Effective mass along ∇x from the ground state's density, in a hexagonal lattice with space group P6/mmm

In the infinite continuum, H = −∇² + (∇²√ρ)/√ρ has ground state √ρ, where

ρ = 1 + 0.35 C₁ − 0.2 C₂
C₁ = cos z
C₂ = [cos x + cos y + cos(x − y)] cos z

The coordinates are the phases of the reciprocal basis vectors, in which ∇² = ∂x² + ∂x∂y + ∂y² + 0.5∂z². For small k along ∇x the lowest band is φ|k|². Bound φ = m/m*, which is also a mean-field condensate's superfluid fraction at this density.

Bounds are rounded outwards (lower ones down, upper ones up). Percentages come from the printed numbers.

For periodic u, the state √ρ exp(iκ(x + u)) has energy κ²J, where J = ⟨ρ|∇(x + u)|²⟩ is a mean over the cell. The best u is exact to order κ², so φ = min J. Subdividing the cell proves 0.34 ≤ ρ ≤ 1.66, so φ ≥ 0.34. By Cauchy–Schwarz, any conserved current also gives a lower bound. A uniform one gives φ ≥ 1/⟨1/ρ⟩ ≥ 0.89. At fixed x, ρ averages to 1, so no u(x) improves on φ ≤ 1.

Any u has a residual r = ∇·ρ∇(x + u), and correcting it would lower J by exactly ⟨r (−∇·ρ∇)⁻¹ r⟩. Replacing ρ there by its extremes puts the minimum between J − R/0.34 and J − R/1.66, where R = ⟨r (−∇²)⁻¹ r⟩. These twelve waves are needed, with −∇²f = tf:

wave | t | mean square
f₁ = sin x cos z | 1.5 | 1/4
f₂ = sin y cos z + sin(x − y) cos z | 1.5 | 1/2
f₃ = sin x | 1 | 1/2
f₄ = sin y + sin(x − y) | 1 | 1
f₅ = sin(2x − y) + sin(x + y) | 3 | 1
f₆ = sin x cos 2z | 3 | 1/4
f₇ = sin y cos 2z + sin(x − y) cos 2z | 3 | 1/2
f₈ = sin 2x | 4 | 1/2
f₉ = sin 2y + sin(2x − 2y) | 4 | 1
f₁₀ = sin(2x − y) cos 2z + sin(x + y) cos 2z | 5 | 1/2
f₁₁ = sin 2x cos 2z | 6 | 1/4
f₁₂ = sin 2y cos 2z + sin(2x − 2y) cos 2z | 6 | 1/2

∇x·∇C₁ = 0 and ∇x·∇C₂ = −f₁ − 0.5 f₂. So u = 0 has r = 0.2 f₁ + 0.1 f₂ and R = 0.2²×(1/4)/1.5 + 0.1²×(1/2)/1.5 ≈ 0.01000, giving 0.970 ≤ φ ≤ 0.994. Next vary u in f₁ and f₂.

−∇·(C₁∇f₁) = (1/2) f₃ + f₆
−∇·(C₂∇f₁) = (1/8) f₄ + (3/8) f₅ + (3/8) f₇ + (1/2) f₈ + (5/8) f₁₀ + (3/4) f₁₁
−∇·(C₁∇f₂) = (1/2) f₄ + f₇
−∇·(C₂∇f₂) = (1/4) f₃ − (1/8) f₄ + (3/8) f₅ + (3/4) f₆ − (3/8) f₇ + (1/2) f₉ + (5/8) f₁₀ + (3/4) f₁₂

With coefficients c₁ and c₂, J = 1 − 0.1 c₁ − 0.1 c₂ + 0.375 c₁² + 0.75 c₂². Near its minimum, u = 0.13 f₁ + 0.07 f₂ has J ≈ 0.99001 and
r = 0.005 f₁ − 0.005 f₂ − 0.01925 f₃ − 0.01075 f₄ + 0.015 f₅ − 0.035 f₆ − 0.02 f₇ + 0.013 f₈ + 0.007 f₉ + 0.025 f₁₀ + 0.0195 f₁₁ + 0.0105 f₁₂.
Then R ≈ 0.000678 (its largest parts being 27% from f₃, 17% from f₄ and 15% from f₆), so 0.9880 ≤ φ ≤ 0.9897. The best u has the symmetry of ∇x·∇ρ, and all such waves up to a cutoff give:

symmetrized waves in u | J ≤ | φ ≥ | φ ≤ | width/(1 − φ) | time
4 with t ≤ 1.5 | 0.98970 | 0.98854 | 0.98946 | 8.5% | 0.9 ms
10 with t ≤ 4 | 0.98937 | 0.98901 | 0.98930 | 2.7% | 0.7 ms
24 with t ≤ 7.5 | 0.989231 | 0.989216 | 0.989228 | 0.11% | 1 ms
55 with t ≤ 13.5 | 0.9892249 | 0.9892235 | 0.9892246 | 0.010% | 2 ms
122 with t ≤ 25 | 0.98922427 | 0.98922424 | 0.98922426 | 0.00019% | 2 ms

So 1.01089312 ≤ m*/m ≤ 1.01089315. Second order in ρ − 1 gives 1 − 0.01000, which is provably too high, by about 7.2% of 1 − φ. Along ∇z, φ lies in [0.9243, 0.9244], so that direction is heavier.

Changing the modulation gives:

ρ | second order | certified φ
1 + 0.175 C₁ − 0.1 C₂ | 0.9975 | [0.9974, 0.9975]
1 − 0.2 C₂ | 0.9900 | [0.9897, 0.9898]
1 + 0.35 C₁ | 1 | 1